Casimir bounds for Ni₅ as a four-armed star

All 5 sites are Ni²⁺ (s = 1). H = Σ J Sᵢ·Sⱼ over 4 bonds (model values, cm⁻¹):
J = 20 on 1–2, 1–4, 1–5
J = 10 on 1–3
Bound E₀, the lowest of its 243 energies, by splitting H into solvable pieces.

Bounds are rounded outwards (lower ones down, upper ones up). Gaps, the slack and its shares come from the printed numbers.

If H is a sum of pieces, E₀ is at least the sum of their lowest eigenvalues. S(A) sums the spins on the sites A, so S(A)² = Σ s(s+1) + 2Σ Sᵢ·Sⱼ. Two such spins of sizes a and b, coupled to c (written a ⊗ b → c), have S(A)·S(B) = [c(c+1) − a(a+1) − b(b+1)]/2. Images are under the 6 symmetries generated by (4 5) and (2 4).

Minimizing each bond, E₀ ≥ −3×20×1×(1 + 1) − 10×1×(1 + 1) = −140. That would need S₁·S(2,3,4,5) = −4×2 = −8, below its minimum −5.

A star is a site with some of its neighbours. A linear program shares the couplings among stars:
  10 S₁·S(2,3,4,5) ≥ −10×1×(4 + 1) = −50
  10 S₁·S(2,4,5) ≥ −10×1×(3 + 1) = −40
Pairs in several pieces get their full J: 2×10 = 20 on 1–2. So E₀ ≥ −50 − 40 = −90.

Any state's mean energy bounds E₀ from above. A collinear state with 2, 3, 4, 5 down satisfies every bond and gives −3×20 − 10 = −70. In a coupled state Sᵢ acts as gᵢS(A) (projection theorem), with g = 1 at first. Joining A to B adds the energy K times the product S(A)·S(B), where K = Σ J gᵢgⱼ over the bonds between them:
  Align S(2,3,4,5) to 4: g = 1/4.
  S₁ with S(2,3,4,5), 1 ⊗ 4 → 3: product (12 − 2 − 20)/2 = −5, K = 3×20×(1/4) + 10×(1/4) = 17.5, energy −87.5.
So E₀ ≤ −87.5, with S = 3.

method | certified E₀ | relative gap to −88.5565
4 bonds | ≥ −140.000 | 58%
+ 11 stars | ≥ −90.000 | 1.6%
+ mixtures of S(A)², S(B)², S(A)·S(B) (<0.1 s) | ≥ −90.000 | 1.6%
SDP, ⟨O†O⟩ ≥ 0 for O linear in the spins (4 moments, <0.1 s) | ≥ −140.001 | 58%
SDP, O quadratic (20 moments, <0.1 s) | ≥ −88.5643 | 0.0088%
collinear | ≤ −70.000 | 21%
coupled | ≤ −87.500 | 1.2%
diagonalization (blocks ≤ 15, <0.1 s) | −88.5566 to −88.5565 | 0

Uncertified ⟨Sᵢ·Sⱼ⟩, averaged over images, in the ground state (coupled state in brackets): −1.306 (−1.250) on 1–2, −1.021 (−1.250) on 1–3. The last split's slack, −88.5565 + 90 = 1.4435, divides among its pieces by how far their means in that state (from unrounded correlations) exceed their minima:
piece | mean | minimum | share with images
10 S₁·S(2,4,5) | −39.17 | −40 | 57%
10 S₁·S(2,3,4,5) | −49.385 | −50 | 43%

Diagonalization finds S = 3 for the ground state. It puts other total spins, led by 2, above −78.285, so at least 10.2715 cm⁻¹ higher.